Three qubits on a triangle with XX coupling, and one mode with transverse coupling

With Pauli matrices X, Y, Z and an untruncated oscillator a, in units of a's quantum,
H = 0.25(Z₁ + Z₂ + Z₃) + X₁X₂ + X₁X₃ + X₂X₃ + a†a + 0.4(X₁ − X₃)(a + a†).
Bound the ground energy E from below, by sums of squares and by constraints on the ground state's moments.

Bounds are rounded outwards (lower ones down, upper ones up). Gaps and percentages come from the printed numbers, unless stated otherwise.

H is real and commutes with Z₁Z₂Z₃(−1)^(a†a) and the relabelling (3 → 1, 1 → 3, a → −a). A Ritz state with up to 10 quanta gives E ≤ −1.98901928, which is S ≈ 0.448 below the uncoupled level at −1.541. Dropping the square A†A with A = 0.4(X₁ − X₃) + a leaves −0.32 + 0.25(Z₁ + Z₂ + Z₃) + X₁X₂ + X₂X₃ + 1.32X₁X₃, so E ≥ −2.0478, a gap of 0.13 S.

Any other squares A†A may be dropped too, if what remains acts on the qubits alone. Letting A combine a, a† and qubit operators of the same symmetry gives −2.0003, closing 81% of that gap. Further terms in A, the best pair first, with the runners-up in brackets:
X₁Z₂X₃a and X₁Z₂X₃a†: −1.98966, 99% closed (in their place, the pair with X₁X₃a would reach about −1.98972 and that with Z₁Z₂Z₃a −1.99364).
Y₁Y₃a and Y₁Y₃a†: −1.989103, 99.9% closed (in their place, the pair with Z₁Z₂Z₃a would reach about −1.989103 and that with Z₁Z₃a −1.989104).

Allowing every A that is linear in the oscillator is the same as minimizing ⟨H⟩ over moments of degree 2 with all ⟨A†A⟩ ≥ 0, and gives −1.989092. An eigenstate also has ⟨[H, O]⟩ = 0, which that optimum violates. Of the most violated cases, these four gain most, with shares from unrounded bounds:
[H, X₁a] = −0.4 + 0.4X₁X₃ − X₁a + 0.5iY₁a has the mean 4.5e-4. Imposed alone, it closes under 1% of what is left.
[H, X₁Z₂a] = −0.4Z₂ + 0.4X₁Z₂X₃ − 2iY₂a − X₁Z₂a + 0.5iY₁Z₂a − 2iX₁Y₂X₃a has the mean −4.5e-4. Imposed alone, it closes under 1% of what is left.
[H, X₁X₂a²] = −0.8X₂a + 0.8X₁X₂X₃a − 2X₁X₂a² + 0.5i(X₁Y₂a² + Y₁X₂a²) has the mean −2.9e-4. Imposed alone, it closes under 1% of what is left.
[H, iX₁Y₂a²] = −0.8iY₂a + 0.8iX₁Y₂X₃a − 2Z₂a² + 0.5(X₁X₂a² − Y₁Y₂a²) − 2iX₁Y₂a² − 2X₁Z₂X₃a² has the mean −3.5e-4. Imposed alone, it closes under 1% of what is left.
A ground state has ⟨O†[H, O]⟩ ≥ 0 as well, since O cannot lower its energy. One case limits the fourth moment:
O = a²: ⟨0.8(X₁a†²a − X₃a†²a) + 2a†²a²⟩ ≤ 0.

In the table O runs over the products whose commutator fits the degree, and ⟨Oᵢ†[H, Oⱼ]⟩ is a positive matrix. A row keeps the bound from a subset of its constraints if that came out higher.
constraints | moments | lower bound | gap/S | time
degree 2: squares | 59 | −1.989092 | 1.6e-4 | 20 ms
and [H, O] | 59 | −1.989047 | 6.2e-5 | 20 ms
and O†[H, O] | 59 | −1.989047* | 6.2e-5 | 0.2 s
degree 4: squares alone | 137 | −1.989092 | 1.6e-4 | 0.2 s
and O†[H, O] for O = a² | 137 | −1.9890208 | 3.4e-6 | 0.1 s
and [H, O] | 137 | −1.98901993 | 1.5e-6 | 0.1 s
and O†[H, O] | 137 | −1.98901993* | 1.5e-6 | 2 s
*Proved, but the solver was too inaccurate to tell whether these constraints give more.
Squares of degree 4 alone gain nothing, as their quartic terms cannot cancel. The solver's residuals are bounded with the ground state's ‖aᵏψ‖ ≤ 0.8ᵏ, which follows from taking those powers for O. Maximizing ⟨H⟩ under the last row's constraints gives E ≤ −1.989005 with no trial state.

With ⟨H⟩ held below the Ritz bound, the sixth row encloses these moments of the equal mixture of ground states:
moment | first row's optimum (uncertified) | proved
⟨Z₁⟩ | −0.379 | [−0.3790, −0.3789]
⟨Z₂⟩ | −0.954 | [−0.9543, −0.9542]
⟨X₁X₂⟩ | −0.075 | [−0.0745, −0.0744]
⟨X₁X₃⟩ | −0.832 | [−0.8328, −0.8327]
⟨X₁a⟩ | −0.679 | [−0.6790, −0.6789]
⟨a²⟩ | 0.543 | [0.5431, 0.5432]
⟨a†a⟩ | 0.507 | [0.5069, 0.5070]